An electron in a nanocrystal of tetrahedral symmetry with 30 facets

In nm, the crystal is cut out by x ≤ 3, x + y ≤ 5 and 2x + y + z ≤ 8, with their images under permutations of x, y and z and changes of two signs. Bound the lowest eigenvalue λ of the continuum −∇² with hard walls, and the confinement energy 38.1λ/m meV for an effective mass of m = 0.1 electron masses.

Bounds are rounded outwards (lower ones down, upper ones up). Gaps, percentages and energies in meV come from the printed bounds.

facet | copies | corners | area | distance from (0, 0, 0) | copies×area/distance
x = 3 | 6 | (3, 0, −2), (3, 2, −2), (3, 2, 0), (3, 0, 2), (3, −2, 2), (3, −2, 0) | 12 | 3 | 24
x + y = 5 | 12 | (3, 2, −2), (5/2, 5/2, −5/2), (2, 3, −2), (2, 3, 0), (5/2, 5/2, 1/2), (3, 2, 0) | 5√2/2 | 5√2/2 | 12
2x + y + z = 8 | 12 | (3, 2, 0), (5/2, 5/2, 1/2), (2, 2, 2), (5/2, 1/2, 5/2), (3, 0, 2) | 3√6/2 | 4√6/3 | 27/2

The volume is 72 + 50 + 48 = 170, and a ball of that volume has a lower level (Faber–Krahn), so λ ≥ 0.8357. A trial state that is constant on scaled copies of the surface gives λ ≤ π²Σ(area/distance)/(3×volume) ≈ π²×49.500/(3×170.00), at most 0.9580.

The section at height z or −z has the area S = 34 − 2z² for 0 ≤ z ≤ 1/2, 103/3 − 4z/3 − 2z²/3 for 1/2 ≤ z ≤ 2, 21 + 20z − 8z² for 2 ≤ z ≤ 5/2 and 96 − 40z + 4z² for 5/2 ≤ z ≤ 3. By Faber–Krahn in the plane it costs at least V = (2.4048255…)²π/S, so the lowest level of −f″ + Vf is a lower bound. With each slab's least V, integrate −f″ + Vf = 0.834f downwards from f(3) = 0:

down to z | largest S | V ≥ | −f′/f
2.8 | 15.36 | 1.18 | 5.02
2.6 | 19.04 | 0.954 | 2.52
2.4 | 22.92 | 0.792 | 1.67
2.2 | 26.28 | 0.691 | 1.23
2 | 29.00 | 0.626 | 0.953
1.8 | 29.77 | 0.610 | 0.762
1.6 | 30.49 | 0.595 | 0.620
1.4 | 31.16 | 0.583 | 0.506
1.2 | 31.77 | 0.571 | 0.412
1 | 32.33 | 0.561 | 0.330
0.8 | 32.84 | 0.553 | 0.256
0.6 | 33.29 | 0.545 | 0.188
0.4 | 33.68 | 0.539 | 0.125
0.2 | 33.92 | 0.535 | 0.063
0 | 34.00 | 0.534 | 0.0027

With no node and f still growing at the middle, λ ≥ 0.834. Among states even under x ↔ y and x ↔ −y, Liu's Crouzeix–Raviart bound (13312 faces) puts the first two levels above 0.814 and 1.52. Given the second, Lehmann–Goerisch turns each Ritz upper bound into a lower one, here with polynomials on 100 tetrahedra:

degree | functions | lower | upper | gap/upper | time
2 | 106 | 0.842 | 0.907 | 7.2% | 30 ms
3 | 385 | 0.8763 | 0.8795 | 0.36% | 60 ms
4 | 948 | 0.87770 | 0.87866 | 0.11% | 0.2 s
6 | 3326 | 0.87821 | 0.87839 | 0.020% | 0.7 s

With 0.87821 ≤ λ ≤ 0.87839, the energy is 334.598 to 334.667 meV, of which Faber–Krahn proves 95% and the slices 95%. The lowest level that is odd under x ↔ y lies in [1.7704, 1.7750], by the same method, so it is 339.8 to 341.7 meV higher.